Band minimum with Rashba spin–orbit coupling, in a rectangular lattice with plane group pg

A spin-½ particle in the infinite plane has H = p² + 1.5 p₁σy − 1.5 p₂σx + V, where p₁ and p₂ are the components of −i∇ along ∇x and across it (on the side of ∇y), and

V = 0.5 C₁ + 0.6 C₂ + 0.3 C₃
C₁ = cos x
C₂ = sin x cos y
C₃ = sin 2x sin y

The coordinates are the phases bᵢ·r of the cell's reciprocal basis, so ∇² = ∂x² + 1.5∂y², with energies in units of ħ²b₁²/2m. Reciprocal vectors G = (h, j) have integer entries, and |G|² = h² + 1.5j². Bound its least energy E₁ over all Bloch vectors.

Bounds are rounded outwards (lower ones down, upper ones up), and squared distances are rounded up. Percentages come from the printed numbers.

Term by term V ≥ −(0.5×1 + 0.6×1 + 0.3×1) = −1.4, and subdividing the cell proves V ≥ v = −0.874. First bound E₀, the least energy of p² + V, whose eigenfunction is positive and so fully symmetric.

function | t = p² | mean square
f₁ = 1 | 0 | 1
f₂ = cos x | 1 | 1/2
f₃ = sin x sin y | 2.5 | 1/4
f₄ = sin x cos y | 2.5 | 1/4
f₅ = cos 2x | 4 | 1/2
f₆ = sin 2x sin y | 5.5 | 1/4
f₇ = sin 2x cos y | 5.5 | 1/4
f₈ = sin 3x sin y | 10.5 | 1/4

C₁f₁ = f₂
C₂f₁ = f₄
C₃f₁ = f₆
Vf₁ = 0.5 f₂ + 0.6 f₄ + 0.3 f₆
C₁f₂ = (1/2) f₁ + (1/2) f₅
C₂f₂ = (1/2) f₇
C₃f₂ = (1/2) f₃ + (1/2) f₈
Vf₂ = 0.25 f₁ + 0.15 f₃ + 0.25 f₅ + 0.3 f₇ + 0.15 f₈

Orthogonal to f₁ and f₂, p² + V ≥ t + v ≥ 2.5 − 0.874 = 1.626. So E = −0.166 is a lower bound if the Schur complement of p² + V − E on f₁ and f₂ is nonnegative. Each other function lowers that by at most the product of its couplings over t + v − E, which leaves [[a, b], [b, c]], with
a = 0.166 − 0.09/1.792 − 0.0225/4.792 ≥ 0.111
c = 0.583 − 0.005625/1.792 − 0.03125/3.292 − 0.0225/4.792 − 0.005625/9.792 ≥ 0.565
b = 0.25
As a > 0 and ac ≥ b², E₀ ≥ −0.166. From above, f₁ + u f₂ has energy (0.5 u + 0.5 u²)/(1 + 0.5 u²), and u = −0.45 gives E₀ ≤ −0.112. More functions give −0.1499 ≤ E₀ ≤ −0.1498.

Without V the least energy is min [p² − 1.5 |p|] = −0.5625, so E₁ ≥ −1.437. Multiplying the minimizing spinor plane wave by that eigenfunction gives E₁ ≤ E₀ − 0.5625 ≤ −0.712. Completing squares, H = (p₁ + 0.75σy)² + (p₂ − 0.75σx)² − 1.125 + V. A gauge field, even a matrix one, can't bring the kinetic energy below that of the spinor's modulus, so this diamagnetic inequality gives E₁ ≥ E₀ − 1.125 ≥ −1.275. Or give a share s of p² to the spin terms and the rest to V, and add the two parts' least energies. These rows include the best of s = 0.1, 0.2, …, 0.9:

s | spin part ≥ | lattice part ≥ | E₁ ≥
0.6 | −0.938 | −0.285 | −1.223
0.8 | −0.704 | −0.393 | −1.097

V's symmetries, with the spin turned to match, and time reversal leave 1/4 of the zone, a quadrilateral with corners Γ = (0, 0), X = (1/2, 0), Y = (0, 1/2) and S = (1/2, 1/2). Keep 82 spinor waves, and use H ≥ p² − 1.5 |p| − 0.874 on the rest, with |p| ≥ |G| − max |k|, in a Schur complement at energy 0.7, to get a lower matrix. Cut the domain into cells, and let μ be the lower matrix's least eigenvalue at k, which is at most the lowest band there. For any point c, μ − |k − c|² is concave in k, so its least value at the corners bounds the whole cell. With rounded entries, eight triangles give E₁ ≥ −0.894:

corners | μ there | c | squared distance to c | least difference
Γ, (0, 1/4), (1/4, 1/4) | −0.740, −0.835, −0.837 | (0.13, 0.25) | 0.111, 0.017, 0.015 | −0.852
Γ, X, (1/4, 1/4) | −0.740, −0.725, −0.837 | (0.24, 0.18) | 0.107, 0.117, 0.008 | −0.847
(0, 1/4), Y, (1/4, 1/4) | −0.835, −0.845, −0.837 | (0.12, 0.38) | 0.040, 0.036, 0.043 | −0.881
(1/4, 1/4), Y, (1/4, 1/2) | −0.837, −0.845, −0.855 | (0.14, 0.4) | 0.046, 0.035, 0.028 | −0.883
(1/4, 1/4), (1/4, 1/2), (3/8, 3/8) | −0.837, −0.855, −0.863 | (0.29, 0.4) | 0.036, 0.017, 0.009 | −0.873
(1/4, 1/4), X, (1/2, 1/4) | −0.837, −0.725, −0.836 | (0.37, 0.25) | 0.015, 0.111, 0.017 | −0.853
(1/4, 1/4), (1/2, 1/4), S | −0.837, −0.836, −0.864 | (0.4, 0.4) | 0.057, 0.044, 0.025 | −0.894
(3/8, 3/8), (1/4, 1/2), S | −0.863, −0.855, −0.864 | (0.39, 0.47) | 0.014, 0.021, 0.014 | −0.878

Ritz's value at (1/2, 7/16), found by the bisection below, gives E₁ ≤ −0.86758. The slack is the distance to the best upper bound, as a share of E₀ − E₁ ≈ 0.718. Now bisect the worst cell repeatedly, each half keeping its parent's bound if that is better. Here the corner values and distances aren't rounded.

method | E₁ ≥ | slack | time
diamagnetic | −1.275 | 57% | –
sharing, s = 0.8 | −1.097 | 32% | –
two triangles | −0.966 | 14% | 16 ms
eight triangles | −0.890 | 3.1% | 93 ms
30 triangles | −0.86801 | 0.060% | 0.4 s
120 triangles | −0.86775 | 0.024% | 1.5 s

So −0.86775 ≤ E₁ ≤ −0.86758. At Γ the band is at least −0.740, so the minimum isn't there. The spin terms gain between 1.27 and 1.28 times what they do without V. At other couplings:

spin–orbit terms times | E₀ − E₁ | without V | a near-best k
0.5 | [0.192, 0.193] | 0.141 | (0.50, 0.23)
1 | [0.717, 0.718] | 0.563 | (0.50, 0.44)
1.5 | [1.489, 1.491] | 1.266 | (0.50, 0.16)